Hydrogen in a hard sphere with a cubic field and a magnetic field

In atomic units and without spin, H = ½(p + A)² − 1/r − 0.006(x⁴ + y⁴ + z⁴ − 3x²y² − 3y²z² − 3z²x²), with A = 0.45(−y, x, 0), in the continuum ball r < 4, with ψ = 0 at its wall. Enclose E, the lowest level with L_z ≡ 2 mod 4 and odd parity in z. Levels are counted within that sector.

Bounds are rounded outwards (lower ones and floors down, upper ones up). Gaps come from the printed numbers.

Split off U = −0.006(x⁴ + y⁴ + z⁴ − 3x²y² − 3y²z² − 3z²x²) + 0.10125(x² + y²), which is at least −1.536 in the ball. The rest, including 0.45L_z, separates, and local energies bound its first levels:
level | orbital (m) | at least | with U = −1.536
1 | 4f (−2) | 0.2430 | −1.2930
2 | 8k (−6) | 1.2163 | −0.3197
3 | 6h (−2) | 1.4869 | −0.0491
4 | 5f (−2) | 2.0223 | 0.4863
5 | 4f (2) | 2.0430 | 0.5070
6 | 8k (−2) | 3.0163 | 1.4803
7 | 10m (−6) | 3.0330 | 1.4970
8 | 6h (2) | 3.2869 | 1.7509

Try f = r³(4 − r)Y(3, −2), where Y(ℓ, m) are normalized spherical harmonics with Condon–Shortley signs.
  (x⁴ + y⁴ + z⁴ − 3x²y² − 3y²z² − 3z²x²)Y(3, −2) = r⁴[(5/33)Y(3, 2) − (7/33)Y(3, −2) − (10√11/429)Y(5, 2) − (10√11/429)Y(5, −2) + (0.014274)Y(7, 2) + (0.19984)Y(7, −2) + (5√858/858)Y(7, −6)], and ⟨r⁴⟩ = 8448/91.
  (x² + y²)Y(3, −2) = r²[(2/3)Y(3, −2) − (2√11/33)Y(5, −2)], and ⟨r²⟩ = 120/13.
With ⟨½p²⟩ = 55/32 and ⟨1/r⟩ = 11/32, ⟨H⟩ ≈ 55/32 − 0.34375 − 0.9 + 0.11815 + 81/130, so E ≤ 1.2163, and the variance is 2.100. Temple's bound E ≥ ⟨H⟩ − variance/(ρ − ⟨H⟩) needs a floor ρ under level 2 but above ⟨H⟩, and −0.3197 is too low.

To raise it, replace U by sU − 1.536(1 − s), so that every level rises with s. A floor ρ for one level then stays valid at larger s. There, each negative root of (H − ρ)v = μ(H − ρ)²v in a basis gives a floor ρ + 1/μ for one of the levels below (Lehmann). With 200 polynomials, and each s chosen beforehand from their Ritz values:
s | floor used | new floors, from level 1 | seconds, given the matrices
0.1 | 1.7509 for level 8 | −1.0808, −0.0816, 0.1557, 0.6897, 0.7198, 1.6813, 1.7347 | 0.01
0.5 | 1.6813 for level 6 | −0.2425, 0.8557, 0.9735, 1.5009, 1.5648 | 0.01
0.7 | 1.5009 for level 4 | 0.1706, 1.3017, 1.3943 | 0.01
With ρ = 1.3017 as the floor for level 2, the single function f gives about 1.21623 − 2.100/0.08547, so E ≥ −24. Two orthogonal functions, each normalized, do better:
function | row of H | row of H² | coefficient
r³(4 − r)Y(3, −2) | 1.2162, 1.0274 | 3.5797, 9.0445 | 10
r³(4 − r)(r − 3)Y(3, −2) | 1.0274, 3.5371 | 9.0445, 30.8907 | −3
That mixture has ⟨H⟩ ≈ 91.8099/109 ≈ 0.8423, ⟨H²⟩ ≈ 93.3163/109 ≈ 0.8561 and variance 0.147, so 0.52 ≤ E ≤ 0.85.

Lehmann's lower bound is Temple's for the best mixture. Here it and Ritz's upper bound use polynomials in r, x, y and z that vanish at the wall, and Δ ≈ 1.14 is the distance to level 2.
degree | functions | Lehmann from 1.3017 | Ritz | gap/Δ | seconds, given the matrices
4 | 2 | −23 | 2 | 22 | 0.003
5 | 4 | 0.54 | 0.83 | 0.25 | 0.003
6 | 8 | 0.745 | 0.797 | 0.046 | 0.003
7 | 12 | 0.753 | 0.792 | 0.034 | 0.003
8 | 20 | 0.765 | 0.787 | 0.019 | 0.003
10 | 40 | 0.7822 | 0.7834 | 0.0011 | 0.004
12 | 70 | 0.78307 | 0.78329 | 1.9e-4 | 0.005
14 | 112 | 0.7832673 | 0.7832722 | 4.3e-6 | 0.008
17 | 200 | 0.78327184 | 0.78327197 | 1.1e-7 | 0.02
The first floor, −0.3197, is below E itself.

The best function has ⟨x⁴ + y⁴ + z⁴ − 3x²y² − 3y²z² − 3z²x²⟩ ≈ −9.78 (f has −19.7) and ⟨x² + y²⟩ ≈ 4.28 (f has 6.15), and its largest weights are 0.9846 on Y(3, −2), 0.0106 on Y(5, −2), 0.0024 on Y(7, −6), 0.0016 on Y(7, −2) and 7.1e-4 on Y(3, 2) (uncertified).

Scaling the applied fields:
factor | steps in s | level 2's floor before | after | lower | upper
0.1 | 1 | 1.0794 | 1.2464 | 1.066079 | 1.066080
0.3 | 1 | 0.9522 | 1.4828 | 0.941802 | 0.941803
0.7 | 5 | 0.6817 | 1.9856 | 0.804485 | 0.804486
1 | 3 | −0.3197 | 1.3017 | 0.783271 | 0.783272
At factor 1.3 no bound was found.